Handy–Bessis bounds for the potential −0.5/r + r (four dimensions, ℓ = 1)

A particle in four dimensions has H = p² + V(r), with V = −0.5/r + r and ħ = 2m = 1. Its angular momentum is ℓ = 1. Bound the lowest level of this sector, E₀.

Bounds, including derived ones, are rounded outwards (lower ones down, upper ones up). Widths and widening factors come from the printed numbers.

The reduced radial function u obeys −u″ + Uu = Eu, with U = 3.75r⁻² − 0.5r⁻¹ + r, and vanishes at the origin like r^(5/2). The lowest state has no node, so μₜ = ∫rᵗ Gu dr, with G = r^(5/2), are the moments of a positive measure. For a test function Gh, (H − E)Gh = GR with
  R = −h″ − 5r⁻¹h′ + (r − 0.5r⁻¹ − E)h.
At E = E₀, ∫GRu dr = 0. Taking h = rᵗ gives
  μₜ₊₁ − Eμₜ − 0.5μₜ₋₁ − t(t + 4)μₜ₋₂ = 0
With μ₀ = 1, in terms of E and μ₁,
  μ₋₁ = −2E + 2μ₁
  μ₂ = 0.5 − 10E + 10μ₁ + Eμ₁
  μ₃ = 12 + 0.5E − 10E² + 0.5μ₁ + 10Eμ₁ + E²μ₁
  μ₄ = 0.25 + 7E + 0.5E² − 10E³ + 26μ₁ + Eμ₁ + 10E²μ₁ + E³μ₁
  μ₅ = 22 − 319.5E + 2E² + 0.5E³ − 10E⁴ + 320.25μ₁ + 63Eμ₁ + 1.5E²μ₁ + 10E³μ₁ + E⁴μ₁

Their Hankel matrix must be positive, also when weighted by r⁻¹. For instance,
  μ₂ − μ₁² = 0.5 − 10E + 10μ₁ + Eμ₁ − μ₁² ≥ 0
  μ₁μ₃ − μ₂² = −0.25 + 10E − 100E² + 2μ₁ + 199.5Eμ₁ + 10E²μ₁ − 99.5μ₁² − 10Eμ₁² ≥ 0
Where that fails, some h has R > 0, which the integral above forbids at E₀. At E = 3.43,
  h = r⁵ + 100r⁴ − 2500r³ + 21800r² − 84000r + 123000
  h′ = 5r⁴ + 400r³ − 7500r² + 43600r − 84000
  h″ = 20r³ + 1200r² − 15000r + 43600
  R = r⁶ + 96.57r⁵ − 2843.5r⁴ + 30280r³ − 160724r² + 452720r − 641490 + 358500r⁻¹
R is positive for r > 0, with minimum 190 at r ≈ 1.96. As h > 0 too, the local energy E + R/h exceeds E, and E₀ > 3.43 (Barta).
At E = 3.8,
  h = r⁷ + 500r⁶ − 14000r⁵ + 150000r⁴ − 757000r³ + 1600000r² + 90000r − 3670000
  h′ = 7r⁶ + 3000r⁵ − 70000r⁴ + 600000r³ − 2271000r² + 3200000r + 90000
  h″ = 42r⁵ + 15000r⁴ − 280000r³ + 1800000r² − 4542000r + 3200000
  R = r⁸ + 496.2r⁷ − 15900.5r⁶ + 202873r⁵ − 1350000r⁴ + 5031600r³ − 10411500r² + 11085000r − 5299000 + 1385000r⁻¹
R is positive for r > 0, with minimum 2900 at r ≈ 4.86. Here h changes sign at r ≈ 4.27. Kept only where h < 0, so that hR < 0, the test function is a trial state of energy below E, so E₀ < 3.8.
The table has the best bounds found as more moments are used, each with an exactly checked h. Diagonalization guides the search for E. The interval's width is relative to the first excitation energy in this sector, E₁ − E₀ ≈ 1.48.

moments up to | matrix size | E₀ | width | seconds
r² | 2 | none | — | 0.01
r⁴ | 3 | [2.91, 21.14] | 12 | 0.05
r⁶ | 4 | [3.48, 5.11] | 1.1 | 0.04
r⁸ | 5 | [3.568, 3.73] | 0.11 | 0.03
r¹⁰ | 6 | [3.569, 3.603] | 0.023 | 0.03
r¹² | 7 | [3.5894, 3.5954] | 0.0041 | 0.04
r¹⁴ | 8 | [3.59400, 3.5953] | 8.8×10⁻⁴ | 0.05
r¹⁶ | 9 | [3.594305, 3.59452] | 1.5×10⁻⁴ | 0.06
r²⁰ | 11 | [3.594332, 3.5943382] | 4.2×10⁻⁶ | 0.1
r²⁴ | 13 | [3.59433724, 3.59433741] | 1.1×10⁻⁷ | 0.1

With moments up to r¹⁰: leaving out the matrix weighted by r⁻¹ widens the interval to [3.569, 3.624], by a factor of 1.6. Any positive factor may multiply both the measure and the test function, which changes the recursion. With moments up to r¹⁰, and factors scaled to the diagonalized state's size:

factor | E₀ | width
exp(−0.5r) | [3.5929, 3.5981] | 0.0035
exp(−r) | [3.5934, 3.59469] | 8.7×10⁻⁴
exp(−3r) | [3.5933, 3.59441] | 7.5×10⁻⁴

With the factor exp(−3r),
  R = −h″ + (6 − 5r⁻¹)h′ + (r − 9 + 14.5r⁻¹ − E)h
  μₜ₊₁ − [9 + E]μₜ + 0.5(12t + 29)μₜ₋₁ − t(t + 4)μₜ₋₂ = 0
At E = 3.591,
  h = r⁷ + 10r⁶ − 20r⁵ + 110r⁴ − 40r³ + 131r² + 30.7r + 20.3
  h′ = 7r⁶ + 60r⁵ − 100r⁴ + 440r³ − 120r² + 262r + 30.7
  h″ = 42r⁵ + 300r⁴ − 400r³ + 1320r² − 240r + 262
  R = r⁸ − 2.591r⁷ − 89.41r⁶ + 789.82r⁵ − 2915.01r⁴ + 5769.64r³ − 6438.721r² + 3945.2563r − 1198.2473 + 140.85r⁻¹
R is positive for r > 0, with minimum 0.41 at r ≈ 1.21. Also h > 0, so E₀ > 3.591.
At E = 3.62,
  h = r⁷ − 15r⁶ + 50r⁵ − 120r⁴ + 100r³ − 84r² − 9r − 0.7
  h′ = 7r⁶ − 90r⁵ + 250r⁴ − 480r³ + 300r² − 168r − 9
  h″ = 42r⁵ − 450r⁴ + 1000r³ − 1440r² + 600r − 168
  R = r⁸ − 27.62r⁷ + 295.8r⁶ − 1585.5r⁵ + 4739.4r⁴ − 8216r³ + 8141.08r² − 4213.12r + 832.334 + 34.85r⁻¹
R is positive for r > 0, with minimum 0.64 at r ≈ 1.54. Here h changes sign at r ≈ 11.5, so E₀ < 3.62.

moments up to | E₀ with this factor | width | seconds
r² | ≥ −0.31 | — | 0.02
r⁴ | [2.06, 6.46] | 3.0 | 0.03
r⁶ | [3.44, 3.94] | 0.34 | 0.03
r⁸ | [3.5922, 3.615] | 0.015 | 0.05
r¹⁰ | [3.5933, 3.59441] | 7.5×10⁻⁴ | 0.04
r¹² | [3.594323, 3.594383] | 4.1×10⁻⁵ | 0.04
r¹⁴ | [3.5943360, 3.5943387] | 1.8×10⁻⁶ | 0.05
r¹⁶ | [3.59433716, 3.59433730] | 9.5×10⁻⁸ | 0.06

Together, these bounds put E₀ in [3.59433724, 3.59433730].

Perturbation theory about the Coulomb potential −5/r, whose lowest state is r^(5/2) exp(−r), multiplies that state by 1 + h₁ + h₂ + …, with
  h₁ = 0.9r − 0.25r²
  h₂ = (957r² − 440r³ + 75r⁴)/2400
Its partial sums, of the terms as rounded, compare with the best bounds on E₀ as follows.

order | energy term | sum | (sum − nearer bound)/(E₁ − E₀)
0 and 1 | 3.8 | 3.800 | 0.14
2 | −0.735 | 3.065 | −0.36
3 | 2259/800 ≈ 2.824 | 5.889 | 1.6
4 | ≈ −15.343 | −9.454 | −8.8
5 | ≈ 102.511 | 93.057 | 60

Let E* be the lowest level for ℓ = 2. With test functions r^(7/2) exp(−3r) h,
  R = −h″ + (6 − 7r⁻¹)h′ + (r − 9 + 20.5r⁻¹ − E)h
  μₜ₊₁ − [9 + E]μₜ + 0.5(12t + 41)μₜ₋₁ − t(t + 6)μₜ₋₂ = 0
  μ₋₁ = (18 + 2E − 2μ₁)/41
  μ₂ = (−1921 + 28E + 710μ₁ + 82Eμ₁)/82
  μ₃ = (−15977 − 1669E + 28E² + 3725μ₁ + 1448Eμ₁ + 82E²μ₁)/82
At E = 4.478,
  h = r⁷ + 3r⁵ + 26r⁴ − 11r³ + 52r² + r + 9.6
  h′ = 7r⁶ + 15r⁴ + 104r³ − 33r² + 104r + 1
  h″ = 42r⁵ + 60r³ + 312r² − 66r + 104
  R = r⁸ − 13.478r⁷ + 65.5r⁶ − 105.434r⁵ − 209.928r⁴ + 1192.258r³ − 2163.356r² + 1983.122r − 934.8888 + 189.8r⁻¹
R is positive for r > 0, with minimum 0.56 at r ≈ 2.31. Also h > 0, so E* > 4.478.
At E = 4.52,
  h = r⁷ − 17r⁶ + 80r⁵ − 200r⁴ + 200r³ − 20r² − 163r + 96
  h′ = 7r⁶ − 102r⁵ + 400r⁴ − 800r³ + 600r² − 40r − 163
  h″ = 42r⁵ − 510r⁴ + 1600r³ − 2400r² + 1200r − 40
  R = r⁸ − 30.52r⁷ + 372.34r⁶ − 2333.1r⁵ + 8168r⁴ − 16024r³ + 15807.4r² − 3750.24r − 5297.42 + 3109r⁻¹
R is positive for r > 0, with minimum 1.3 at r ≈ 2.10. Here h changes sign at r ≈ 0.746 and 11.4, so E* < 4.52.
Moments up to r¹⁶ put E* in [4.48190326, 4.48190353], and E* − E₀ in [0.88756596, 0.88756629].